The transverse-field Ising model on a sawtooth chain of 7 triangles, at Γ = 3

With Pauli matrices on 15 sites, H = C − Γ Σ Xᵢ and C = Σ J ZᵢZⱼ over 21 bonds:
J = 2 on 1–2, 6–7, 9–10, 14–15
J = 1 on 1–3, 3–5, 4–5, 7–9, 11–12, 11–13, 13–15
J = −1 on 2–3, 3–4, 5–6, 5–7, 7–8, 8–9, 9–11, 10–11, 12–13, 13–14
Bound the lowest energy E₀.

Bounds are rounded outwards (lower ones down, upper ones up), and the values g(b) are rounded down before they are summed. Errors come from the printed bounds.

C is least, −19, in 24 configurations, such as {2,3,4,6,9,12,13,14} down, which frustrates 5–6, 8–9, 9–11. So −19 − 15×3 = −64 ≤ E₀ ≤ −45, the energy with every X = 1. Give each site half of its bonds' energy, of size at most ½Σ|J|. Xᵢ anticommutes with that, so E₀ ≥ −3×√(3² + 1²) − 6×√(3² + 1.5²) − 4×√(3² + 2²) − 2×√(3² + 2.5²) ≥ −51.844.

No off-diagonal element is positive, so E₀ ≥ min Hψ/ψ over configurations, for any ψ > 0 (Barta). Take ψ = r^(C/2) with r = 0.862. If flipping site i raises C by 2bᵢ, then Hψ/ψ = Σ g(bᵢ) with g(b) = −b/2 − 3×0.862ᵇ, which is at least −3.928 at b = 5, −3.657 at 4, −3.422 at 3, −3.23 at 2, −3.086 at 1, −3 at 0, −2.981 at −1, −3.038 at −2, −3.184 at −3, −3.434 at −4, −3.804 at −5. The worst configuration at 8 of the 19 values of C:
C | configurations | down spins of the worst | Hψ/ψ
−19 | 24 | {2,3,4,6,9,12,13,14} | g(5) + 2g(4) + 5g(3) + 4g(2) + 2g(1) + g(0) ≥ −50.444
−17 | 24 | {1,5,7,8,12,13,14} | g(5) + 3g(4) + 4g(3) + 3g(2) + g(1) + g(0) + 2g(−1) ≥ −50.325
−15 | 206 | {2,3,4,12,13,14} | 4g(4) + 4g(3) + 3g(2) + 4g(−1) ≥ −49.93
−7 | 1902 | {1,5,8,12,13,14} | 3g(4) + 4g(3) + 2g(2) + g(0) + g(−1) + g(−2) + 2g(−3) + g(−5) ≥ −50.31
−3 | 3942 | {2,3,4,6,7,9,10,12,13,14} | 2g(4) + 4g(3) + 2g(2) + 2g(0) + g(−2) + 2g(−3) + 2g(−5) ≥ −50.476
−1 | 4000 | {2,3,4,8,11} | 2g(4) + 2g(3) + 3g(2) + g(0) + 2g(−1) + g(−2) + 3g(−3) + g(−5) ≥ −49.204
5 | 2922 | {2,3,4,5,8,11,12,13,14} | 4g(3) + 2g(2) + 2g(0) + g(−2) + 2g(−3) + 2g(−4) + 2g(−5) ≥ −50.03
17 | 72 | {6,7,9,10} | 4g(0) + 2g(−1) + g(−2) + 4g(−3) + 2g(−4) + 2g(−5) ≥ −48.212
The other 11 values of C give at least −50.253, so Barta's bound is E₀ ≥ −50.476.

The eigenvector certifies −47.82925 ≤ E₀ ≤ −47.82924. It has mean X ≈ 0.93, and weight ≈ 0.015 on the 24 minima of C. Optimized Barta and Rayleigh bounds, with sizes counted after symmetry, and errors from that upper end relative to the 2.82924 that it gains below −45:
  log ψ ∝ C (1 parameter): −50.456 (93%) and −47.786 (1.5%)
  a weight per bond (11 parameters, 0.2 s): −48.746 (32%) and −47.807 (0.79%)
  + ZᵢZⱼ at distance 2 (23 parameters, 1 s): −48.080 (8.9%) and −47.8285 (0.026%)
  + all ZᵢZⱼ (56 parameters, 4 s): −48.010 (6.4%) and −47.8288 (0.016%)
  + any function of each bᵢ (63 parameters, 11 s): −47.862 (1.2%) and −47.8292 (<0.01%)
Minimizing ⟨H⟩ subject only to ⟨O†O⟩ ≥ 0 needs no enumeration. It gives −47.930 (3.6%; 176 moments) with O spanned by 1 and single Paulis, −47.930 (3.6%; 400 moments, 0.1 s) with bond ZZ too and −47.8295 (<0.01%; 2773 moments, 8 s) with all bond strings.

The two simple lower bounds at other fields, each retuned, with wC shared out among the sites and the rest bounded by C's minimum:
Γ | w | anticommutation ≥ | r | Barta ≥ | E₀ ≤
0.25 | 0.15 | −21.51 | 0.53 | −20.04 | −19.45
1 | 0.7 | −28.98 | 0.7162 | −26.04 | −23.51
10 | 1 | −152.23 | 0.952 | −151.86 | −150.82